Proving Temple's hypothesis for ¹Σg⁺, ³Σu⁺ and ¹Σu⁺ in He₂H₂⁴⁺ (line, R = 1.5 bohr)

Two electrons move in the continuum around fixed nuclei: He(1), H(1), H(2) and He(2) lie on a line in that order, with spacing R, where R = 1.5. In atomic units Ĥ = h₁ + h₂ + 1/r₁₂, with h = −∇²/2 − 2/r_He(1) − 1/r_H(1) − 1/r_H(2) − 2/r_He(2). Energies omit the nuclear repulsion, 1/1.5 + 2·2/1.5 + 2·2/3 + 4/4.5 ≈ 5.556. The point group is D∞h, of whose rotations about the z axis only multiples of 45° are used to sort the states. In each of the sectors ¹Σg⁺ (totally symmetric), ³Σu⁺ (transforming like z) and ¹Σu⁺, the levels are E₀ ≤ E₁ ≤ …, with each multiplet counted once. How much repulsion must a bound on E₁ keep for Temple's inequality to bound E₀?

Bounds are rounded outwards (lower ones and ρ down, upper ones up). Gaps and widths come from the printed numbers, and the gaps are rounded up.

For a normalized ψ of K symmetrized correlated Gaussians, λ = ⟨Ĥ⟩ is an upper bound and r = (Ĥ − λ)ψ is the residual. If λ < ρ ≤ E₁, then (Ĥ − E₀)(Ĥ − ρ) ≥ 0, which gives Temple's E₀ ≥ λ − ‖r‖²/(ρ − λ). Even with half its kinetic energy, h is certified to stay above −6.8. So with T the electrons' kinetic energy and any s > 0, Ĥ + c ≥ (T + s)/2 for c = 13.6 + s/2. Dividing the product by Ĥ + c discounts the residual's short wavelengths, and gives the weighted bound E₀ ≥ λ − μ(ρ + c)/(ρ − λ) for a certified μ ≥ 2⟨r|(T + s)⁻¹|r⟩. Both norms are rounded up far enough to cover the rounding of λ.

The states of h below −0.86 are counted by the eigenvalues above 1 of its Birman–Schwinger kernel. Expanding that in 2024 Sturmians, with a bound on the rest, shows that eigenvalue number 27 is at most 0.993, so there are only 26: 6×σg + 4×σu + 3×πu + 2×πg + δg + δu + φu. Gaussian orbitals |i⟩ approximate those, and 2×σu + 2×πu + 3×σg + πg more, marked °, allow for correlation. Bounds on their residuals prove h ≥ Σ eᵢ|i⟩⟨i| − 0.86(1 − P), where P projects on all 37. These are the main ones used below, with their radius about the centre of charge, their mean inverse distance from each kind of centre (which shows where they sit) and their e:

orbital | √⟨r²⟩ | ⟨1/r_He(1)⟩ | ⟨1/r_H(1)⟩ | e
1σg | 2.08 | 0.98 | 0.66 | −3.565
1σu | 2.23 | 1.08 | 0.58 | −3.505
2σg | 1.64 | 0.66 | 0.93 | −2.804
2σu | 1.92 | 0.63 | 0.89 | −2.063
3σg | 3.0 | 0.36 | 0.44 | −1.582
3σu | 3.5 | 0.42 | 0.33 | −1.424
4σg | 3.7 | 0.39 | 0.38 | −1.289
7σg° | 3.4 | 0.54 | 0.55 | −0.667

Without repulsion a configuration has its bare energy, the sum of its e. A state with an electron outside P is only known to lie above −3.565 − 0.86 = −4.425, a ceiling on every bound from these orbitals. Bazley's projection restores part of the repulsion: by Cauchy–Schwarz, 1/r₁₂ is at least the operator that is (Q r₁₂ Q)⁻¹ on a set Q of configurations and 0 elsewhere, so that replacement lowers every level. A bound is set either by an eigenvalue of the matrix inside Q or by something left outside. Q starts from the lowest two configurations. Each later step adds the lowest one outside if that holds the bound down, and otherwise the one that gains most at that step. The first few give a certificate: with their bare energies D on a diagonal and a rounded matrix M ≥ Q r₁₂ Q, completing squares in D + M⁻¹ − x leaves as many negative ones as there are eigenvalues below x. That is done with the exact M⁻¹ and shown rounded, without terms under 0.0005, and rounding M and x can leave it a little below the table's row for the same configurations. The conclusions use each table's last row, and not these short certificates. Each table also shows how far below λ the two bounds on E₀ fall with that ρ, rounded up.

¹Σg⁺ has 9·10/2 (σg⊗σg) + 6·7/2 (σu⊗σu) + 5·6/2 (πu⊗πu) + 3·4/2 (πg⊗πg) + 1·2/2 (δg⊗δg) + 1·2/2 (δu⊗δu) + 1·2/2 (φu⊗φu) = 90 configurations. With K = 256 (93 s), λ = −6.8083449, ‖r‖² = 0.0648, s = 2, c = 14.6 and μ = 1.08×10⁻⁶.

added to Q | its bare energy | ρ set by | ρ | ρ − λ | Temple gap | weighted gap
nothing |  | (1σu)² | −7.010 | −0.2016551 | no bound | no bound
(1σg)² | −3.565 − 3.565 = −7.130 | Q's matrix | −6.737 | 0.0713449 | 0.909 | 0.0001191
(1σu)² | −3.505 − 3.505 = −7.010 | 1σg 2σg | −6.369 | 0.4393449 | 0.148 | 0.0000203
1σg 2σg | −3.565 − 2.804 = −6.369 | Q's matrix | −6.259 | 0.5493449 | 0.118 | 0.0000164
(2σg)² | −2.804 − 2.804 = −5.608 | Q's matrix | −6.245 | 0.5633449 | 0.116 | 0.0000161
1σu 3σu | −3.505 − 1.424 = −4.929 | Q's matrix | −6.240 | 0.5683449 | 0.115 | 0.0000159
1σg 3σg | −3.565 − 1.582 = −5.147 | Q's matrix | −6.232 | 0.5763449 | 0.113 | 0.0000157
all 90 |  | Q's matrix | −6.182 | 0.6263449 | 0.104 | 0.0000146

In this order it takes one configuration to lift ρ above λ. For the first three, with x = −6.265:

rows of M | rows of M⁻¹, to four decimals | diagonal of D + M⁻¹ − x
2.55  −1.38  0.30 | 0.5463  0.2916  0.0308 | −0.3187
−1.38  2.67  −0.80 | 0.2916  0.5748  0.1655 | −0.1702
0.30  −0.80  2.25 | 0.0308  0.1655  0.4992 | 0.3952

The quadratic form is about 0.395(v₃ + 0.078v₁ + 0.419v₂)² − 0.321(v₁ − 0.868v₂)² + 0.0025v₂². Outside Q nothing is below (2σg)² at −5.608, so E₁ ≥ −6.265, against the table's −6.259.

³Σu⁺ has 9·6 (σg⊗σu) + 5·3 (πu⊗πg) + 1·1 (δg⊗δu) = 70 configurations. With K = 256 (92 s), λ = −6.80455815, ‖r‖² = 0.0617, s = 2, c = 14.6 and μ = 5.07×10⁻⁷.

added to Q | its bare energy | ρ set by | ρ | ρ − λ | Temple gap | weighted gap
nothing |  | 1σu 2σg | −6.309 | 0.49555815 | 0.125 | 0.00000849
1σg 1σu | −3.565 − 3.505 = −7.070 | 1σu 2σg | −6.309 | 0.49555815 | 0.125 | 0.00000849
1σu 2σg | −3.505 − 2.804 = −6.309 | Q's matrix | −5.920 | 0.88455815 | 0.0698 | 0.00000498
2σg 2σu | −2.804 − 2.063 = −4.867 | Q's matrix | −5.904 | 0.90055815 | 0.0686 | 0.00000490
1σg 2σu | −3.565 − 2.063 = −5.628 | Q's matrix | −5.896 | 0.90855815 | 0.0680 | 0.00000486
1σu 4σg | −3.505 − 1.289 = −4.794 | Q's matrix | −5.895 | 0.90955815 | 0.0679 | 0.00000486
2σu 4σg | −2.063 − 1.289 = −3.352 | Q's matrix | −5.894 | 0.91055815 | 0.0678 | 0.00000485
all 70 |  | Q's matrix | −5.886 | 0.91855815 | 0.0672 | 0.00000481

Dropping the repulsion already gives ρ > λ. For the first three, with x = −5.906:

rows of M | rows of M⁻¹, to four decimals | diagonal of D + M⁻¹ − x
3.99  −0.73  −0.01 | 0.2642  0.0742  0.0180 | −0.8998
−0.73  2.75  −0.62 | 0.0742  0.4043  0.0931 | 0.0013
−0.01  −0.62  2.70 | 0.0180  0.0931  0.3918 | 1.4308

The quadratic form is about 1.431(v₃ + 0.013v₁ + 0.065v₂)² − 0.900(v₁ − 0.081v₂)² + 0.0012v₂². Outside Q nothing is below 1σg 2σu at −5.628, so E₁ ≥ −5.906, against the table's −5.904.

¹Σu⁺ has 9·6 (σg⊗σu) + 5·3 (πu⊗πg) + 1·1 (δg⊗δu) = 70 configurations. With K = 256 (87 s), λ = −6.1573453, ‖r‖² = 0.0715, s = 2, c = 14.6 and μ = 3.87×10⁻⁶.

added to Q | its bare energy | ρ set by | ρ | ρ − λ | Temple gap | weighted gap
nothing |  | 1σu 2σg | −6.309 | −0.1516547 | no bound | no bound
1σg 1σu | −3.565 − 3.505 = −7.070 | Q's matrix | −6.257 | −0.0996547 | no bound | no bound
1σu 2σg | −3.505 − 2.804 = −6.309 | Q's matrix | −5.783 | 0.3743453 | 0.192 | 0.0000912
1σg 2σu | −3.565 − 2.063 = −5.628 | Q's matrix | −5.764 | 0.3933453 | 0.182 | 0.0000870
1σu 4σg | −3.505 − 1.289 = −4.794 | Q's matrix | −5.760 | 0.3973453 | 0.180 | 0.0000861
1σg 3σu | −3.565 − 1.424 = −4.989 | Q's matrix | −5.758 | 0.3993453 | 0.180 | 0.0000857
1σu 7σg° | −3.505 − 0.667 = −4.172 | Q's matrix | −5.755 | 0.4023453 | 0.178 | 0.0000851
all 70 |  | Q's matrix | −5.721 | 0.4363453 | 0.164 | 0.0000788

In this order it takes two configurations to lift ρ above λ. For the first three, with x = −5.765:

rows of M | rows of M⁻¹, to four decimals | diagonal of D + M⁻¹ − x
1.230  −0.395  0.051 | 0.8657  0.1696  0.0437 | −0.4393
−0.395  2.244  −0.887 | 0.1696  0.5538  0.1982 | 0.0098
0.051  −0.887  2.435 | 0.0437  0.1982  0.4820 | 0.6190

The quadratic form is about 0.619(v₃ + 0.071v₁ + 0.320v₂)² − 0.442(v₁ − 0.352v₂)² + 0.0011v₂². Outside Q nothing is below 1σu 3σg at −5.087, so E₁ ≥ −5.765, against the table's −5.764.

Below, E₀ is enclosed by λ and the smallest gap. Separate Ritz calculations bound E₁ from above. The width of E₀'s enclosure is given relative to the ionization energy (the ion's ground energy, from a separate trial function, less this level's upper bound: −3.563 + 6.808 = 3.245 for ¹Σg⁺, −3.563 + 6.804 = 3.241 for ³Σu⁺, −3.563 + 6.157 = 2.594 for ¹Σu⁺).

sector | leading configurations of E₀ → E₁ (uncertified) | E₀ | width | E₁ | E₁ − E₀
¹Σg⁺ | (1σg)² (57%) → (1σu)² (40%) | [−6.8083595, −6.8083449] | 0.00045% | [−6.182, −6.142] | [0.626, 0.667]
³Σu⁺ | 1σg 1σu (99%) → 1σu 2σg (96%) | [−6.80456296, −6.80455815] | 0.00015% | [−5.886, −5.877] | [0.918, 0.928]
¹Σu⁺ | 1σg 1σu (75%) → 1σu 2σg (62%) | [−6.1574241, −6.1573453] | 0.0030% | [−5.721, −5.669] | [0.436, 0.489]

The lowest triplet is ³Σu⁺, as the same methods give ³Σg⁺ ≥ −5.942, ³Πu ≥ −5.142, ³Πg ≥ −5.097 and at least −4.547 in every other sector.